Certifying the spin gap of an acyclic C₁₁H₁₃ radical in the Pariser–Parr–Pople model

The molecule is C₁₁H₁₃, with the SMILES [CH2]C(=C)C(=C)C(=C)C=CC=C. Its 11 carbons, numbered in that order, have one π orbital each, and the 10 bonds are 1–2–3, 4–5, 6–7, 8–9–10–11, 2–4, 4–6 and 6–8. The Hamiltonian is H = −t Σ hᵢⱼ + U Σ nᵢ↑nᵢ↓ + Σ Vᵢⱼ(nᵢ − 1)(nⱼ − 1), where hᵢⱼ = Σσ (c†ᵢσ cⱼσ + h.c.) hops along a bond. Here t = 2.4 eV and U = 11.26 eV. The geometry is idealized as flat, with bonds of 1.4 Å and 120° angles; 1–2–4–5, 2–4–6–8, 4–6–8–9, 6–8–9–10 and 8–9–10–11 are trans. The last sum has each pair of atoms once. At r Å apart, Vᵢⱼ is Ohno's form U/√(1 + (Ur/14.4)²) rounded to 0.01 eV, which at the shortest distances gives 7.59 eV at 1.40 Å, 5.25 eV at 2.425 Å and 4.68 eV at 2.80 Å.

For 11 π electrons in this finite lattice model, E(S) is the lowest energy with total spin S. Which spin lies lowest, and by how much?

Bounds are rounded outwards (lower ones down, upper ones up). Gaps and percentages come from the rounded numbers.

The Hückel levels are ±5.231, ±4.070, ±3.125, ±1.710, ±0.989 and 0 eV, so 11 free electrons leave an open shell, with one in the orbital at 0 eV. That level is spanned by |1⟩ − |3⟩. Atoms 1, 3, 4, 7, 8 and 10 form one sublattice, against five in the other, so Ovchinnikov's rule suggests S = 1/2. The table has the first four of the six possible spins.

S | multiplets | free electrons | E(S) ≤ (Lanczos vector)
1/2 | 104,544 | −30.25 | −21.334
3/2 | 81,675 | −28.27 | −19.813
5/2 | 24,200 | −24.85 | −17.505
7/2 | 2,904 | −18.60 | −12.822

The trial states suggest Δ = E(3/2) − E(1/2) ≈ 1.521 eV, but a positive lower bound on Δ needs a lower bound on E(3/2) above −21.334 eV. We minimize ⟨H⟩ over moments for which ⟨A†B⟩ is a positive semidefinite matrix, and verify the dual solution in interval arithmetic. The sector enters as ⟨A†Z⟩ = 0 for Z = Σnᵢ − 11 and the total Sᶻ − S and S⁺, which annihilate a multiplet's top state. Moments are averaged over particle–hole conjugation. Rung 0 draws A and B from 1, cᵢσ, nᵢ, nᵢ↑nᵢ↓, cᵢ↑cᵢ↓ and the spins Sᵢ, and each later rung adds a family, all together with adjoints, spin-rotated images and i ↔ j.

rung | added | moments | seconds | E(1/2) ≥ | E(3/2) ≥ | Δ ≥ | Δ ≤
0 | – | 462 and 462 | 0.5 | −30.253 | −28.274 | −6.940 | 10.440
1 | nᵢ↓cᵢ↑ on the 11 atoms | 627 and 627 | 0.9 | −24.948 | −23.554 | −2.220 | 5.135
2 | c†ᵢσ cⱼσ′ and cᵢσ cⱼσ′ on the 10 bonds | 1422 and 1422 | 5.7 | −22.162 | −20.871 | 0.463 | 2.349
3 | Sᶻᵢcⱼ↑ + S⁻ᵢcⱼ↓ on the 10 bonds | 1914 and 1914 | 10 | −21.870 | −20.533 | 0.801 | 2.057
4 | nᵢcⱼ↑ on the 10 bonds | 2682 and 2682 | 25 | −21.691 | −20.355 | 0.979 | 1.878
5 | c†ⱼ↓cᵢ↑cᵢ↓ on the 10 bonds | 3714 and 3714 | 57 | −21.627 | −20.258 | 1.076 | 1.814

Rung 2 is the first to prove Δ > 0, and the last bracket is 49% as wide as the expected gap. For the other spins, rung 2 without the condition on S⁺ gives E(S) ≥ −18.164 eV for all S ≥ 5/2. So the ground state is a doublet, as the sublattice count suggested, and these bounds put every other spin at least 1.076 eV higher. The differences of each rung's two lower bounds, 1.394, 1.291, 1.337, 1.336 and 1.369 eV from rung 1 on, are only estimates. At rung 3, a rotation-invariant mixture with only ⟨S²⟩ ≥ 15/4 has 911 moments and gives E(3/2) ≥ −21.860 eV, a loss of 1.327 eV. Keeping Sᶻ = 3/2 but dropping the condition on S⁺ gives −20.535 eV, a loss of 0.002 eV.

Some uncertified moments at rung 5, beside the trial states', are:

moment | S = 1/2, optimum | S = 1/2, trial | S = 3/2, optimum | S = 3/2, trial
⟨Sᶻ₁⟩ | 0.264 | 0.292 | 0.293 | 0.294
⟨Sᶻ₂⟩ | −0.056 | −0.069 | −0.056 | −0.068
⟨Sᶻ₃⟩ | 0.265 | 0.288 | 0.295 | 0.290
⟨Sᶻ₄⟩ | 0.016 | 0.019 | 0.034 | 0.023
⟨Sᶻ₅⟩ | −0.018 | −0.034 | 0.125 | 0.052
⟨Sᶻ₆⟩ | −0.003 | −0.005 | 0.020 | 0.013
⟨Sᶻ₇⟩ | 0.020 | 0.010 | 0.337 | 0.351
⟨Sᶻ₈⟩ | 0.003 | 0.002 | 0.101 | 0.127
⟨h₁₂⟩ | 1.236 | 1.241 | 1.206 | 1.237
⟨h₂₃⟩ | 1.238 | 1.250 | 1.204 | 1.246
⟨h₂₄⟩ | 0.687 | 0.631 | 0.743 | 0.639
⟨h₄₅⟩ | 1.587 | 1.637 | 1.344 | 1.504
⟨h₄₆⟩ | 0.721 | 0.659 | 0.877 | 0.778
⟨h₆₇⟩ | 1.498 | 1.578 | 0.980 | 0.967
⟨h₆₈⟩ | 0.850 | 0.772 | 1.170 | 1.237
⟨h₈₉⟩ | 1.512 | 1.563 | 1.028 | 0.869
electrons per orbital at −1.710 | 1.881 | 1.884 | 1.751 | 1.788
electrons per orbital at −0.989 | 1.788 | 1.825 | 1.136 | 1.115
electrons per orbital at 0.000 | 1.000 | 1.000 | 1.000 | 1.000
electrons per orbital at 0.989 | 0.212 | 0.175 | 0.864 | 0.885
electrons per orbital at 1.710 | 0.120 | 0.116 | 0.249 | 0.212

For the plain Hubbard model on the same graph, in units of t, the first rungs give these lower bounds on Δ.

model | E(1/2) ≤ | E(3/2) ≤ | difference | rung 1 | rung 2 | rung 3
Hubbard, U = 1t | −10.225 | −9.565 | 0.660 | 0.469 | 0.496 | 0.574
Hubbard, U = 2t | −8.321 | −7.780 | 0.541 | 0.084 | 0.170 | 0.353
Hubbard, U = 4t | −5.719 | −5.344 | 0.375 | −0.394 | −0.231 | 0.094